Relaxation of a shock in a biased exclusion process with up to 2 particles a site

A particle hops from a site with a to a neighbour with b at rate u(a)v(b) times 4/5 to the right and 1/5 to the left, where u(1…2) = 2, 1 and v(0…1) = 1, 4. Detailed balance makes minus the generator similar to a symmetric H = Σhᵢ on the infinite chain. Bound Δ, the infimum of its positive spectrum over finite changes to the empty chain, the full chain and the kink that is empty on the left and full on the right.

All bounds are rounded outwards (lower ones down, upper ones up). The percentage width comes from the printed bounds, as does the percentage after “more than”, which is rounded up.

By occupations, minus the generator has these nonzero blocks on one bond:
01 10: [[2,−2], [−8,8]]/5, eigenvalues 0, 2
02 11 20: [[1,−1,0], [−32,40,−8], [0,−4,4]]/5, characteristic polynomial x(5x² − 45x + 28), eigenvalues 0, (45 − √1465)/10, (45 + √1465)/10
12 21: [[4,−4], [−16,16]]/5, eigenvalues 0, 4
The largest eigenvalue of any block is at most 42/5. The slowest blocks on two bonds are
001 010 100: [[2,−2,0], [−8,10,−2], [0,−8,8]]/5, eigenvalues 0, 6/5, 14/5
002 011 020 101 110 200: [[1,−1,0,0,0,0], [−32,42,−8,−2,0,0], [0,−4,5,0,−1,0], [0,−8,0,10,−2,0], [0,0,−32,−8,48,−8], [0,0,0,0,−4,4]]/5, eigenvalues 0, 0.530, 0.830, 1.88, 8.76, …
012 021 102 111 120 201 210: [[6,−4,−2,0,0,0,0], [−16,17,0,−1,0,0,0], [−8,0,9,−1,0,0,0], [0,−32,−32,80,−8,−8,0], [0,0,0,−4,8,0,−4], [0,0,0,−4,0,6,−2], [0,0,0,0,−16,−8,24]]/5, eigenvalues 0, 0.563, 1.31, 2.01, 4.20, …
022 112 121 202 211 220: [[1,−1,0,0,0,0], [−32,44,−4,−8,0,0], [0,−16,20,0,−4,0], [0,−4,0,5,−1,0], [0,0,−16,−32,56,−8], [0,0,0,0,−4,4]]/5, eigenvalues 0, 0.560, 0.831, 3.36, 9.41, …
122 212 221: [[4,−4,0], [−16,20,−4], [0,−16,16]]/5, eigenvalues 0, 12/5, 28/5

Upper bounds. A lone particle or hole has the band w(1 − (4/5)cos k), with w = 2 or 4, so Δ ≤ 2/5. A kink's sector has exactly one zero mode, so by min–max the second level of any truncation is at least Δ. The configurations …0022…, …001122…, …0010122…, …002022…, …0012122… give [[1,−1,0,0,0], [−32,46,−2,−8,−4], [0,−8,16,0,0], [0,−4,0,6,0], [0,−16,0,0,26]]/5, whose lowest level is about 0.0267 and whose second is at most 1.06. A droplet, a few particles in the empty chain or holes in the full one, has no zero mode, so its first level counts. It is taken up to translation, at k = 0. Keeping more and more configurations:
sector of | configurations kept | Δ ≤ | seconds, including any abandoned larger truncations
…0022… | 5, 19, 147 | 1.06, 0.647, 0.436 | 0.7
…00122… | 6, 22, 164 | 1.55, 0.795, 0.479 | 1
…00200… | 3, 5, 9, 15, 31 | 0.423, 0.408, 0.406, 0.406, 0.406 | 0.04
…002100… | 8, 19, 53, 134, 526 | 0.708, 0.605, 0.592, 0.591, 0.591 | 1
…22022… | 3, 5, 9, 15, 31 | 0.496, 0.477, 0.475, 0.475, 0.475 | 0.04
…220122… | 8, 19, 53, 134, 526 | 0.809, 0.733, 0.725, 0.725, 0.725 | 1

Lower bounds. Let εₘ be the least nonzero level of m consecutive terms with open ends. Terms more than 1 apart commute, so their products are ≥ 0, and ‖h‖ ≤ 42/5. Squaring the block and adding its translates, as Knabe did, then gives Δ ≥ (mεₘ − 42/5)/(m − 1), which no length below makes positive. More flexibly, a semidefinite program makes Σᵢⱼhᵢhⱼ/(m − |i − j|) − γΣhᵢ/m + Y⊗1 − 1⊗Y ≥ 0 on the block, where Y acts on the excited states of m − 1 terms, within each class of strings that they connect. Over all translates Y cancels and only distant products are missing, so H² ≥ γH and Δ ≥ γ.
m | largest matrix | εₘ ≥ | particles in it | unknowns in Y | γ | seconds
2 | 7 | 0.5302 | 2 | 5 | fails (≈ −0.062) | 0.02
3 | 19 | 0.4717 | 2 | 57 | 0.359 | 0.06
4 | 51 | 0.4415 | 4 | 513 | 0.381 | 0.4
5 | 141 | 0.4231 | 4 | 4355 | 0.387 | 23
6 | 393 | 0.4132 | 4 | – | not run | 0.4

What mattered at m = 4. Each version of that inequality is limited by a worst block state (uncertified), whose products at distance 0, 1, … add up to about the best γ, in units of its energy. With Y = 0 it has 16, 39, 34, 11% of its energy on successive terms, whereas Y forces equal shares.
version | % of its energy in the leading parts of h, by particles n on the bond | products by distance | γ
Y = 0 | n = 2: 80, n = 3: 20 | 1.646, −1.514, 0.002, ≈0 | 0.133
no products beyond distance 1 | n = 2: 91, n = 3: 6, n = 1: 3 | 1.074, −0.818 | 0.256
full | n = 2: 69, n = 1: 26, n = 3: 5 | 1.274, −0.900, 0.007, 0.001 | 0.381

So 0.387 ≤ Δ ≤ 2/5, a width of 3.3% of the upper bound. No kink or droplet has a positive level more than 3.3% below the lower of the lone particle's and hole's bands.